Free energy of a mixed-spin Heisenberg cluster of six sites

Quantum spins a of size 5/2 and b, c, d, e, f of size 1 have H = ΣJ S·S′ = a·b + a·d + a·e + a·f + 3 (b·c + c·d + c·f + d·e). With ħ and Boltzmann's constant 1, bound F = −T ln Z at T = 5.

Bounds are rounded outwards (lower ones down, upper ones up), and the gaps between them come from the printed numbers.

There are 6 × 3⁵ = 1458 states. With X = S(S + 1) = 35/4 and 2, the means mₙ of Hⁿ over them are m₁ = 0, m₂ = ΣJ²XX′/3 = (4×2×(35/4) + 4×9×2²)/3 = 214/3 and, with one triangle, ade, m₃ = (2/3)ΣΠ(JX) − ΣJ³XX′/6 = (2/3)(105) − 502/6 = −41/3. Exact integer traces give the next ones as 88727/6, −101245/36, 331989197/72, −113127133/144.

Adding angular momenta, a·(b + d + e + f) ≥ −25/2, 3 c·(b + f) ≥ −9 and 3 d·(c + e) ≥ −9, so H ≥ −61/2. Parallel spins give the ceiling 22.

Z/1458 is the mean over the spectrum of φ(x) = exp(−(1/5)x), whose derivatives alternate in sign. A Gauss, Radau or Lobatto rule replaces the spectrum by a few weighted nodes with the same first K moments. It fixes none, one or both of those two ends as nodes, and the others are the roots of an orthogonal polynomial. By Hermite's remainder it overestimates Z if it has a node at −61/2, and otherwise underestimates it.
K = 2: Radau gives 0.071221 φ(−61/2) + 0.92878 φ(428/183) ≈ 31.754 + 0.582, so F ≥ −53.806.
   Radau gives (726/833) φ(−107/33) + (107/833) φ(22) ≈ 1.66696 + 0.00158, so F ≤ −38.983.
K = 3: Lobatto gives 0.0320068 φ(−61/2) + 0.8839 φ(−254/257) + 0.08408 φ(22) ≈ 14.270 + 1.077 + 0.001, so F ≥ −50.080.
   Gauss, from the roots of 642x² + 123x − 45796, gives 0.4943 φ(−8.542) + 0.5057 φ(8.351) ≈ 2.729 + 0.095, so F ≤ −41.614.
K = 4: Radau, from the roots of x² − 4.6685x − 59.966, gives 0.0112246 φ(−61/2) + 0.61591 φ(−5.7537) + 0.3729 φ(10.42) ≈ 5.0046 + 1.9466 + 0.0464, so F ≥ −46.152.
   Radau, from the roots of 267638x² + 1971237x − 12866184, gives 0.309636 φ(−11.5335) + 0.65146 φ(4.1681) + 0.03890 φ(22) ≈ 3.1091 + 0.2830 + 0.0005, so F ≤ −42.532.
K = 5: Lobatto, from the roots of x² + 3.044x − 52.34, gives 0.005200 φ(−61/2) + 0.4169 φ(−8.915) + 0.5480 φ(5.871) + 0.02990 φ(22) ≈ 2.318 + 2.480 + 0.169 + 0.0004, so F ≥ −44.439.
   Gauss, from the roots of x³ − 0.102685x² − 207.326x + 20.9915, gives 0.174331 φ(−14.3981) + 0.65597 φ(0.10125) + 0.1697 φ(14.40) ≈ 3.1044 + 0.6428 + 0.0095, so F ≤ −43.041.
K = 6: Radau, from the roots of x³ − 6.247x² − 178.6x + 389.4, gives 0.00246379 φ(−61/2) + 0.2629 φ(−11.76) + 0.61632 φ(2.079) + 0.11835 φ(15.93) ≈ 1.098 + 2.762 + 0.407 + 0.005, so F ≥ −43.685.
   Radau, from the roots of x³ + 10.86194x² − 126.5679x − 506.1120, gives 0.1001588 φ(−16.64027) + 0.54578 φ(−3.3368) + 0.3338 φ(9.115) + 0.02022 φ(22) ≈ 2.7928 + 1.0638 + 0.0539 + 0.0002, so F ≤ −43.242.

Twenty traces took 1 s. Gaps are relative to −T ln 1458 − F, which is 6.91 at the last row's midpoint, and K = 11 is skipped.
K | F ≥ | F ≤ | gap
6 | −43.685 | −43.242 | 6.4%
7 | −43.428 | −43.309 | 1.7%
8 | −43.363 | −43.332 | 0.45%
9 | −43.3430 | −43.3367 | 0.091%
10 | −43.3396 | −43.3382 | 0.020%
12 | −43.338521 | −43.338480 | 0.00059%
13 | −43.3384913 | −43.3384862 | 7.4×10⁻⁵%
For the lower bound at K = 6, the bond-by-bond floor −38 gives −44.062, and the floor −23.59 from a certified diagonalization gives −43.464.

The susceptibility has χT = tr M²e^(−H/T)/Z, with M = ΣSᶻ. The same rules bound that trace, on the spectrum weighted by M², and it is divided by the opposite bound on Z. The mean of M² over all states is ΣX/3 = 25/4, that of M²H is (2/9)ΣJXX′ = 236/9, and higher powers of H give 10325/18, 211985/36, 29629187/216, 835788373/432. With K = 12:
T | F ≥ | F ≤ | χT ≥ | χT ≤
20 | −147.483 | −147.482 | 5.089 | 5.090
10 | −76.409 | −76.408 | 4.187 | 4.188
5 | −43.339 | −43.338 | 2.927 | 2.928
5/2 | −30.18 | −30.15 | 1.66 | 1.71
5/4 | −27.04 | −25.66 | 0.29 | 5.17